Bose–Hubbard model on the honeycomb lattice at filling 3/2

Each site of the infinite honeycomb lattice holds any number of bosons, n = b†b. A site has 3 neighbours.
H = −Σ_⟨ij⟩ K_ij + Σ u_i, with K_ij = b_i†b_j + h.c. and u = 2n(n − 1).
Bound e, the lowest energy per site at mean density ⟨n⟩ = 3/2.

Bounds and percentage ranges are rounded outwards (lower ends down, upper ends up). Gaps and other percentages come from the printed numbers.

Anderson's bound writes H as a sum of overlapping cluster Hamiltonians h, each at least its lowest level. A chemical potential handles the density: replacing u by v = u − n shifts e by −1.5. Each h conserves N = Σ n, so small N can be diagonalized (levels at or near the minimum are rounded down, to certified floors). For the tail of large N, h is bounded by a sum of one-site floors, since ±K_ij ≤ n_i + n_j.
A bond has h = −K₁₂ + (1/3)(v₁ + v₂). On |2, 1⟩, |3, 0⟩ (symmetrized) it is [−5/3, −√3; −√3, 3]. For N = 0…4 the lowest levels are 0, −1.333, −2.108, −2.2393, −1.729. For whole n the floor is (2/3)n² − 2n ≥ n − 10/3 on each end, so h ≥ N − 20/3, which is at least −1.6667 from N = 5 on. So e ≥ 1.5 + 3/2 × (−2.2393) ≥ −1.859.

For the star of bonds around a site, let h be 0.62u − 1.26n at the centre, plus the mean of 0.38u − 0.13n − 1.5K over its 3 neighbours. For N = 0…10 the lowest levels are 0, −1.71, −2.499, −3.036, −3.383, −3.5549, −3.5547, −3.387, −3.055, −2.559, −1.9. For whole n the floor is 1.24n² − 4n ≥ 0.6n − 4.24 on the centre and (19/75)n² − (239/300)n ≥ 0.6n − 1.91 on each of 3 tips, so h ≥ 0.6N − 9.97, which is at least −3.37 from N = 11 on. The stars add up to H with u replaced by u − 1.39n, so e ≥ 2.085 − 3.5549 ≥ −1.470.

Trial states bound e from above. The best Gutzwiller product of one-site states that was found has probabilities P(0), P(1), … ≈ 0.084, 0.440, 0.378, 0.090, 0.008, <0.001, … with |⟨b⟩| = 1.15. From its unrounded amplitudes, on-site energy 2.8013 and hopping −3.9396 give e ≤ −1.138. Products of clusters of 2 sites, holding 1/3 of the bonds, give −1.169. Those of 4 sites, holding 1/2 of the bonds, give −1.187.

In the table, a cluster's bonds first have equal weights within a class, each with its share of its ends. Then each u, n and bond gets its own weight. The chemical potential is optimized for every entry. Sectors up to the listed N are certified one by one, on symmetric states, which hold the lowest level by Perron–Frobenius. A double star is a bond and every bond that touches it. Gaps from the reweighted bounds to −1.187 are relative to T = 3.95, the size of the hopping energy in the cluster product.
clusters | sites | N ≤ | states in the largest sector | e ≥ (equal) | e ≥ (reweighted) | gap | seconds
bonds | 2 | 24 | 13 | −1.859 | −1.859 | 17% | 0.05
stars | 4 | 10 | 67 | −1.481 | −1.470 | 7.2% | 0.08
double stars | 6 | 18 | 5273 | −1.408 | −1.384 | 5.0% | 1
hexagons | 6 | 15 | 1353 | −1.423 | −1.423 | 6.0% | 0.2

Once averaged over the lattice's symmetries, a state has the same ⟨n⟩, ⟨u⟩ and ⟨K⟩ throughout each class, and reweighting exploits that. The optimum of the equally weighted double stars has these uncertified averages:
part | averages | its best share of the class's u or K
α: 2 sites of degree 3 | ⟨n⟩ = 1.50, ⟨u⟩ = 2.70 | 0.75
β: 4 sites of degree 1 | ⟨n⟩ = 1.50, ⟨u⟩ = 2.55 | 0.25
1 bond α–α | ⟨K⟩ = 2.60 | 0.36
4 bonds α–β | ⟨K⟩ = 2.73 | 0.64
After reweighting, ⟨u⟩ = 2.66 on sites and ⟨K⟩ = 2.70 on bonds. Leaving the weights of n, of u or of the bonds unoptimized gives −1.391, −1.401 or −1.401. With all weights free, also making equivalent sites agree on every P(n) up to n = 5 adds nothing visible. At the reweighted optimum (−1.384) the 6-site cluster has N = 9, and P(n) ≈ 0.071, 0.446, 0.399, 0.079, 0.005, <0.001, … on a site of degree 3, against 0.081, 0.442, 0.383, 0.087, 0.007, <0.001, … in the cluster product. Thus −1.384 ≤ e ≤ −1.187, and the Gutzwiller bound is too high by 1.2% to 6.3% of T.

With the hopping scaled by s, using reweighted double stars:
s | e ≥ | Gutzwiller e ≤ | its largest |⟨b⟩|
1/4 | 1.371 | 1.476 | 0.94
1/2 | 0.541 | 0.714 | 1.06
3/4 | −0.393 | −0.177 | 1.12
5/4 | −2.409 | −2.140 | 1.16
3/2 | −3.456 | −3.169 | 1.18
2 | −5.593 | −5.278 | 1.19
As e is concave in s, the true hopping energy at s = 1 is at least (−5.593 + 1.187)/1 = −4.406 and at most (−1.187 − 0.541)/0.5 = −3.456.